A moment bootstrap for the t–J model on the Union Jack lattice at n = 3/8

Spin-½ electrons move on an infinite two-dimensional lattice with sites A and B in each cell, and the operators c are projected so that no site is doubly occupied. Each cell's bonds, with the far end's cell offset in brackets, are of two types:
  α (half-diagonals): A–B, B–A(1,0), B–A(0,1), B–A(1,1)
  β (sides): A–A(1,0), A–A(0,1)
Coordination numbers are 8 for A, and 4 for B.

  H = Σ_bonds [−t T_ij + J(S_i·S_j − (1/4) n_i n_j)],

with T_ij = Σ_σ (c†_iσ c_jσ + h.c.), n_i = n_i↑ + n_i↓ and S_i the spin at i. Here t = 1 and J = 1.5. There are n = 3/8 electrons per site, or 3/4 per cell, and e is the ground-state energy per site. Which families of operators raise the lower bound on e most?

Bounds on e are rounded outwards (lower ones down, upper ones up). Gaps and percentages come from the rounded bounds.

For any operators O_a, the matrix ⟨O_a† O_b⟩ is positive semidefinite. The expectation values (moments) of a ground state averaged over the symmetries of H obey this. So the least energy of all symmetric moments that do, and that have the given density, is a lower bound, which a sum of squares certifies. Sites are named by position, so B10 is site B of cell (1,0). The equations of motion
  [c↑(A11), H] = −[c↑(B00) + c↑(A01) + c↑(B01) + c↑(A10) + c↑(B10) + c↑(B11) + c↑(A12) + c↑(A21)] − 0.375 [n(B00) + n(A01) + n(B01) + n(A10) + n(B10) + n(B11) + n(A12) + n(A21)] c↑(A11) + 0.75([S(B00) + S(A01) + S(B01) + S(A10) + S(B10) + S(B11) + S(A12) + S(A21)]·σ c(A11))↑ + 0.5 n(A11) [c↑(B00) + c↑(A01) + c↑(B01) + c↑(A10) + c↑(B10) + c↑(B11) + c↑(A12) + c↑(A21)] − (S(A11)·σ [c(B00) + c(A01) + c(B01) + c(A10) + c(B10) + c(B11) + c(A12) + c(A21)])↑,
  [c↑(B00), H] = −[c↑(A00) + c↑(A01) + c↑(A10) + c↑(A11)] − 0.375 [n(A00) + n(A01) + n(A10) + n(A11)] c↑(B00) + 0.75([S(A00) + S(A01) + S(A10) + S(A11)]·σ c(B00))↑ + 0.5 n(B00) [c↑(A00) + c↑(A01) + c↑(A10) + c↑(A11)] − (S(B00)·σ [c(A00) + c(A01) + c(A10) + c(A11)])↑
suggest which O to try, with σ the Pauli matrices.

Positive density matrices on single bonds, kept throughout, give e ≥ −2.4143. At that optimum the amplitudes g = ⟨c†_i↑ c_j↑⟩ around site A have Σg² = 4 × 0.177² + 4 × 0.250² ≈ 0.375, above Pauli's limit ⟨n↑⟩(1 − ⟨n↑⟩) = 0.250 × 0.750 ≈ 0.188. Operators are taken from windows: those of radius 0 to 2, counted in bonds, around the sites A00 B00 A01 B01 A02 A10 A11 A12 hold 8, 28 and 56 sites. Taking as O every c_i and c†_i in the largest window gives −2.1350. That optimum has Σg² = 4 × 0.121² + 4 × 0.110² ≈ 0.107. The site is empty, spin up or spin down with probabilities 0.508, 0.246 and 0.246, and Cauchy–Schwarz limits Σg² to 0.508 × 0.246 ≈ 0.125. With windows of radius 0, 1 and 2 this bound is −2.2142, −2.1452 and −2.1350.

Upper bounds come from trial states. Uncorrelated sites, filled at random, have energy −81/512. A Fermi sea with one fixed spin direction on each site (a net spin of 0.19 per site) gives e ≤ −0.9771. Separate strips holding 5/6 of the bonds, in matrix-product states of bond dimension 50, give e ≤ −1.3279. A gap is the distance from a lower bound to −1.3279, relative to the energy −81/512 + 1.3279 ≈ 1.1697 gained over the uncorrelated sites.

Each round now tries every remaining family and keeps the best. One-site operators fill the window of radius 1, and the others that of radius 0, which has 15 bonds. Here a pair i, j is a bond; a triple i, j, k is any three connected sites; l is two bonds from i; ñ_i = n_i − 2/3. Adjoints and all spin components are included. The 5-site ρ is the density matrix of the sites A00 B00 A01 A10 A11. A ground state also has ⟨[H, O]⟩ = 0, which is tried for number-conserving O of low degree whose equation needs no new moments. Trials above a size limit were skipped. Each entry is the rise of the rounded lower bound, in percent of the distance 0.8071 from −2.1350 to the upper bound, and 0 stands for anything under 0.05.
family | new moments at first | round 1 | round 2 | round 3 | round 4 | round 5 | round 6
{n_i, S_i, c†_i c_j} | 195 | 29.1 | 3.9 | 0 | 0.1 | 0.1 | 0
c_i c_j | 44 | 0 | 0 | 0 | 0 | 0 | 0
ñ_i c_j | 190 | 10.6 | 6.9 | kept | kept | kept | kept
S_i c_j | 245 | 53.6 | kept | kept | kept | kept | kept
S_i S_j | 53 | 0.1 | 0 | 0 | 0 | 0 | 0
ñ_i ñ_j c_k | 886 | 3.1 | 3.1 | not tried | not tried | not tried | not tried
c_i c_j c_k | 566 | 0 | 0 | 0.6 | 0.1 | 0 | not tried
c_i c_l | 43 | 0 | 0 | 0 | 0 | 0 | 0
ñ_i c_l | 244 | 0 | 0 | 0.5 | 0.6 | 0.5 | kept
S_i c_l | 292 | 0 | 2.1 | 2.2 | kept | kept | kept
5-site ρ | 109 | 35.0 | 4.6 | 1.6 | 1.0 | kept | kept
⟨[H, O]⟩ = 0 | 0 | no equations | no equations | 0.5 | 0.3 | 0.5 | 0.4
Once S_i c_j is in, the gain from S_i c_l grows from 0% to 2.1%. Once ñ_i c_j is in, the gain from c_i c_j c_k grows from 0% to 0.6%. Most of what 5-site ρ offered in round 1 is also supplied by S_i c_j. Most of what {n_i, S_i, c†_i c_j} offered in round 1 is also supplied by S_i c_j.

In the ladder each row adds to those above it. The last columns are some uncertified means at one optimum. Sums and limits use their unrounded values.
added | moments | largest matrix | seconds for this solve alone | lower bound | gap | T_ij on α | S_i·S_j on α | T_ij on β | S_i·S_j on β | n_i n_j on β | Σg² | its Cauchy–Schwarz limit
bonds only | 8 | 2 | <0.1 | −2.4143 | 93% | 0.707 | 0.000 | 1.000 | 0.000 | 0.000 | 0.375 | 0.125
c_i | 55 | 56 | 0.1 | −2.1350 | 69% | 0.484 | −0.080 | 0.441 | −0.203 | 0.271 | 0.107 | 0.125
S_i c_j | 300 | 86 | 0.5 | −1.7020 | 32% | 0.424 | −0.050 | 0.355 | −0.091 | 0.288 | 0.077 | 0.125
ñ_i c_j | 580 | 116 | 1 | −1.6465 | 27% | 0.419 | −0.041 | 0.360 | −0.101 | 0.246 | 0.076 | 0.125
S_i c_l | 931 | 138 | 2 | −1.6285 | 26% | 0.421 | −0.043 | 0.360 | −0.085 | 0.239 | 0.077 | 0.125
5-site ρ | 993 | 138 | 3 | −1.6207 | 25% | 0.419 | −0.042 | 0.364 | −0.084 | 0.233 | 0.077 | 0.125
ñ_i c_l | 1275 | 160 | 4 | −1.6166 | 25% | 0.420 | −0.042 | 0.364 | −0.083 | 0.228 | 0.077 | 0.125
⟨[H, O]⟩ = 0 | 1275 | 160 | 4 | −1.6133 | 24% | 0.418 | −0.041 | 0.360 | −0.086 | 0.236 | 0.076 | 0.125

From the bound −1.6133 after round 6, leaving out c_i costs 0.2340; S_i c_j costs 0.1465; ñ_i c_j costs 0.0315; S_i c_l costs 0.0123; 5-site ρ costs 0.0077; ñ_i c_l costs 0.0034; ⟨[H, O]⟩ = 0 costs 0.0033.

The gap 0.2854 of the best bound splits among the terms of H by the difference of their uncertified means:
term | coefficient per site | mean in the bound | in the best trial state | part of the gap
T_ij on α bonds | −2 | 0.418 | 0.370 | 0.096
S_i·S_j on α bonds | 3 | −0.041 | −0.035 | 0.018
n_i n_j on α bonds | −0.75 | 0.102 | 0.109 | −0.005
T_ij on β bonds | −1 | 0.360 | 0.276 | 0.084
S_i·S_j on β bonds | 1.5 | −0.086 | −0.035 | 0.077
n_i n_j on β bonds | −0.375 | 0.236 | 0.195 | 0.015

Result: −1.6133 ≤ e ≤ −1.3279, a gap of 24%. The best mean-field energy found, −0.9771, is too high by 0.3508 to 0.6362.